SU(4) electrons at fillings 2/5, 9/10 and 11/10 of graphene's N = 2 Landau level, with bare Coulomb repulsion

Electrons with four degenerate flavours on the infinite plane are confined to graphene's N = 2 Landau level, with ν particles per flux quantum. Lengths are in magnetic lengths ℓ, and energies in e²/ℓ. The pair potential is v(r) = 1/r, with transform v̂(k) = 2π/k. The level's form factor is F = 1 − (3/4)x + (1/16)x², with x = k². We bound ε, the least interaction energy per particle less the uniform mean field, over all flavour states, in this projected model.

Bounds are rounded outwards: lower ones and their terms down, and upper ones (the trial states' energies) up. Gaps and percentages come from the printed numbers.

The guiding centres Rⱼ have a structure factor s = ⟨|Σⱼ exp(ik·Rⱼ)|²⟩/N ≥ 0, averaged over angles and without the mean density's peak. Write x = k² and [f] = ∫s f exp(−x/2) dx. A particle has on average aₘ = 2ν − 2(−1)ᵐ + [Lₘ] ≥ 0 partners of relative angular momentum m, with Laguerre's Lₘ(x). Swapping a pair's flavours gives −(−1)ᵐ, so the SU(4) generators' structure factor, also nonnegative, has moments [Lₘ]′ = 15/2 − (5/4)aₘ for even m and −15/2 + (3/4)aₘ for odd m. With U = (1 − (3/4)x + (1/16)x²)²/(2√x), ε = ε₀ + [U]/2, where ε₀ = −½∫U exp(−x/2) dx = −0.35495, rounded down. Since s ≥ 0, any W ≤ U has [W] ≤ [U], and any Y ≥ 0 has [Y] ≥ 0. A certificate is a W whose moment the constraints bound from below. Interval arithmetic proves each inequality for all x > 0.

ν = 2/5.
W = 0.066775L₀ + 0.0433L₂ + 0.0375L₃ + 0.0188L₄ + 0.0022L₅ = 0.168575 − 0.2853x + 0.2906x²/2 − 0.1347x³/6 + 0.0298x⁴/24 − 0.0022x⁵/120 ≤ U
Y = 0.0001L₀ ≥ 0

x | 0.5 | 1 | 1.7 | 2.5 | 4 | 7.7 | 9.5 | 18
U | 0.2902 | 0.0488 | 0.0034 | 0.0742 | 0.2500 | 0.2061 | 0.0381 | 7.078
W | 0.0595 | 0.0073 | 0.0033 | 0.0594 | 0.2145 | 0.2060 | 0.0183 | 6.885
Y | 0.0001 | 0.0001 | 0.0001 | 0.0001 | 0.0001 | 0.0001 | 0.0001 | 0.0001

So [W] − [Y]′ = 0.1776 − 0.33715ν + 0.0669a₀ + 0.0433a₂ + 0.0375a₃ + 0.0188a₄ + 0.0022a₅, and ε ≥ −0.3550 + 0.0213 = −0.3337.

ν = 9/10. No short certificate was found that gains much.

ν = 11/10. No short certificate was found that gains much.

Upper bounds come from Hartree–Fock states with full flavours and one partly filled. Uniform occupation f of a flavour gives its particles fε₀.

State | ν = 2/5 | ν = 9/10 | ν = 11/10
uniform occupation | −0.141 | −0.3194 | −0.3259
stripes | −0.282 (period 5.6) | −0.3360 (period 6.8) | −0.3394 (period 6.8)
triangular Wigner crystal | −0.264 | −0.3402 (of holes) | −0.3429
triangular crystal of 2-particle bubbles | −0.291 | −0.3299 (of holes) | −0.3344
triangular crystal of 3-particle bubbles | −0.281 | – | –
triangular crystal of 4-particle bubbles | −0.258 | – | –

Optimized lower bounds follow, first from the pair constraints up to a given m, and last with one group of them left out.

Constraints | ν = 2/5 | ν = 9/10 | ν = 11/10 | Time
s ≥ 0 alone | −0.355 | −0.3550 | −0.3550 | –
m ≤ 1 | −0.355 | −0.3550 | −0.3550 | 0.05 s
m ≤ 3 | −0.349 | −0.3550 | −0.3550 | 0.07 s
m ≤ 5 | −0.333 | −0.3550 | −0.3550 | 0.08 s
m ≤ 7 | −0.333 | −0.3550 | −0.3550 | 0.1 s
m ≤ 11 | −0.333 | −0.3550 | −0.3550 | 0.3 s
m ≤ 15 | −0.333 | −0.3550 | −0.3550 | 0.5 s
m ≤ 19 | −0.333 | −0.3550 | −0.3550 | 0.5 s
m ≤ 18 without aₘ ≥ 0 | −0.355 | −0.3550 | −0.3550 | –
m ≤ 19 without the flavour channel | −0.333 | −0.3550 | −0.3550 | –

With gaps relative to the best trial energy:
At ν = 2/5, −0.333 ≤ ε ≤ −0.291 (14%); at maximal polarization, the pair constraints of the one partly filled flavour give ε ≥ −0.331.
At ν = 9/10, −0.3550 ≤ ε ≤ −0.3402 (4.4%); at maximal polarization, the pair constraints of the one partly filled flavour give ε ≥ −0.3409.
At ν = 11/10, −0.3550 ≤ ε ≤ −0.3429 (3.5%); at maximal polarization, the pair constraints of the one partly filled flavour give ε ≥ −0.3435.

The first amplitudes at the relaxations' optima are uncertified, and 0 means under 0.0005. They're left out for ν = 9/10 and ν = 11/10.

m | 0 | 1 | 2 | 3 | 4 | 5 | 6 | 7
pseudopotential Vₘ | 0.545 | 0.400 | 0.394 | 0.346 | 0.291 | 0.244 | 0.218 | 0.199
ν = 2/5: aₘ with pair constraints | 0 | 1.14 | 0 | 0 | 0 | 0 | 4.00 | 2.72
in the best trial state | 0 | 1.14 | 0 | 0.86 | 0 | 1.68 | 0 | 2.07